The lowest [3,1]F° level of four electrons on a many-valley donor of charge 4, by projecting the repulsion

In an isotropic effective-mass model, four electrons with spin and valley labels are bound to a fixed charge Z = 4. In the continuum and in effective hartree, H = Σᵢ(pᵢ²/2 − 4/rᵢ) + Σᵢ<ⱼ 1/rᵢⱼ. The sector [3,1]F° has an orbital function of Young symmetry [3,1] (three electrons can share an orbital, but not four), L = 3 and odd parity, with multiplets at E₁ ≤ E₂ ≤ …. Enclose E₁.

Bounds and ranges are rounded outwards (lower ends down, upper ends up), with the blocks' levels rounded down. The shares kept and each step's gap come from the printed numbers.

Without repulsion the orbitals lie at −8/n², and [3,1]F° begins with 1s³4f at −24.5; 1s³5f at −24.32. So E₁ ≥ −24.5. As Z → ∞ the lowest level becomes 1s³4f. The hydrogenic Slater integrals of 1s³4f, in units of Z, are F⁰ = 5/8 for 1s²; F⁰ = 122069/1953125, G³ = 704/48828125 for 1s4f.

For a projector P on pair functions, Cauchy–Schwarz gives 1/r₁₂ ≥ P(P r₁₂ P)⁻¹P (Bazley). With a single function this replaces ⟨1/r₁₂⟩ by 1/⟨r₁₂⟩. At Z = 4 the six pairs of 1s³4f [3,1]F° are:
pair | number | ⟨1/r₁₂⟩ | ⟨r₁₂⟩ | share kept
1s² [2]S | 3 | F⁰ = 2.500 | 0.5469 | 73%
1s4f [1,1]F° | 2 | F⁰ − G³/7 = 0.2500 | 4.516 | 89%
1s4f [2]F° | 1 | F⁰ + G³/7 = 0.2500 | 4.516 | 89%
Summed over pairs, that keeps 6.15 of a repulsion of 8.25.

Let P cover all pairs from 1s, 4f, so that an electron outside this set feels no repulsion. Lower all omitted orbitals of each l to the first of them, written for instance ≥5f (Fox). This comparison Hamiltonian splits into blocks. The inner block, with all four in the set, has five states, starting at −18.350. The others have infinitely degenerate levels. Here are the lowest few, one for each symmetry of the core, which is named by its largest component:
1s³ [3]S + ≥5f: −18.515 − 8/25 ≥ −18.835
1s² [2]S + ≥2p, ≥3d: −14.172 − 8/4 − 8/9 ≥ −17.061
1s²4f [2,1]F° + ≥2s: −14.229 − 8/4 ≥ −16.229
1s²4f [3]F° + ≥2s: −14.229 − 8/4 ≥ −16.229
The first undercuts −18.350, so E₁ ≥ −18.835.

Next we add hydrogenic shells or compact orbitals r^(l+j) exp(−8r), j = 0, 1, …, whose one-electron levels are also replaced by lower bounds. Compact (1,1) means one s and one p in all. At each step E₁ lies above the lesser of the two block columns, and below full CI in the same orbitals, all verified in interval arithmetic. Gaps are relative to 7.181, the best CI energy's rise above −24.5, and times leave out the integrals and the other moves.
step | added | states | inner block's lowest level | lowest other block | CI | gap | seconds | other moves tried, and their gaps
1 | 1s, 4f | 5 | −18.350 | [3]S + ≥5f at −18.835 | −16.250 | 36% | 0.05 | –
2 | compact (1,1) | 36 | −17.725 | [3]S + ≥5f at −18.209 | −16.533 | 23% | 0.04 | 5f–6f: 30%
3 | compact (2,2,1) | 404 | −17.399 | [3]S + ≥5f at −17.883 | −16.850 | 14% | 0.2 | 5f–6f: 17%
4 | 5f–6f | 1983 | −17.586 | [3]S + ≥7f at −17.727 | −17.120 | 8.5% | 0.6 | compact (3,3,2,1): 11%
5 | compact (3,3,2,1) | 9348 | −17.459 | [3]S + ≥7f at −17.600 | −17.251 | 4.9% | 1.4 | 7f–8f: 7.4%
6 | compact (5,4,3,2) | 30885 | −17.408 | [3]S + ≥7f at −17.549 | −17.310 | 3.3% | 6.2 | 7f–8f: 3.8%
7 | 7f | 42678 | −17.415 | [3]S + ≥8f at −17.510 | −17.319 | 2.7% | 7.4 | –
Step 4 moves the limiting block's ≥5f to ≥7f, worth 8(1/25 − 1/49) = 0.157, and the bound, now set by [3]S + ≥7f, gains 0.156. Step 7 moves the limiting block's ≥7f to ≥8f, worth 8(1/49 − 1/64) = 0.0383, and the bound, now set by [3]S + ≥8f, gains 0.039. The block [3]S + ≥8f still limits the last step. Further shells weren't added, within the limits set on the ladder. Thus −17.510 ≤ E₁ ≤ −17.319, from step 7.

These diagnostics are uncertified, and use unrounded values. The last CI state's repulsion of 6.15 comes mainly from the pair symmetries below. The fourth column is the share that the projection misses in each step's own CI state, or a dash if that has no such pairs. The last is how far the lowest inner level, whichever state that then is, falls if this symmetry's repulsion is dropped.
symmetry | pairs | repulsion | missed at steps 1–7 | fall
[2]S | 2.99 | 5.92 | 27%, 6.7%, 2.8%, 2.8%, 1.8%, 1.4%, 1.4% | 6.62
[1,1]F° | 2.00 | 0.144 | 11%, 11%, 11%, 0.65%, 0.66%, 0.66%, 0.21% | 0.252
[2]F° | 1.00 | 0.0722 | 11%, 11%, 11%, 0.65%, 0.67%, 0.67%, 0.22% | 0.0954
[2]P° | 0.01 | 0.0133 | –, 21%, 7.1%, 7.1%, 3.5%, 2.7%, 2.7% | 0.0156
In all 0.083 is missed, 99% of it in [2]S pairs, against a last gap of 0.191 that includes a drop of 0.095 to the block [3]S + ≥8f. Traces aside, the CI state (in brackets, the inner block's) has 2.993 (2.994) s, 0.006 (0.006) p and 1.000 (1.000) f electrons, and in unscreened orbitals it includes 48% (46%) 1s³6f, 24% (23%) 1s³5f, 16% (19%) 1s³7f and 2.6% (2.4%) 1s³4f.

The [3,1]F° continuum starts at the lowest [3]S level of three electrons, which a separate calculation puts in [−17.30, −17.29]. So E₁ is bound by 0.01 to 0.22. With the inner block's next level in place of its lowest, the best step gives only E₂ ≥ −17.510, which proves no gap above E₁.

Beyond first order, Δ = E₁ + (49/32)Z² − 2.06250Z lies in [−1.260, −1.069]. Projection and CI at other charges give:
Z = 6 (1s, 4f–7f + 14 compact): E₁ in [−43.990, −43.826], Δ in [−1.240, −1.076]
Z = 10 (1s, 4f–6f + 14 compact): E₁ in [−133.895, −133.575], Δ in [−1.395, −1.075]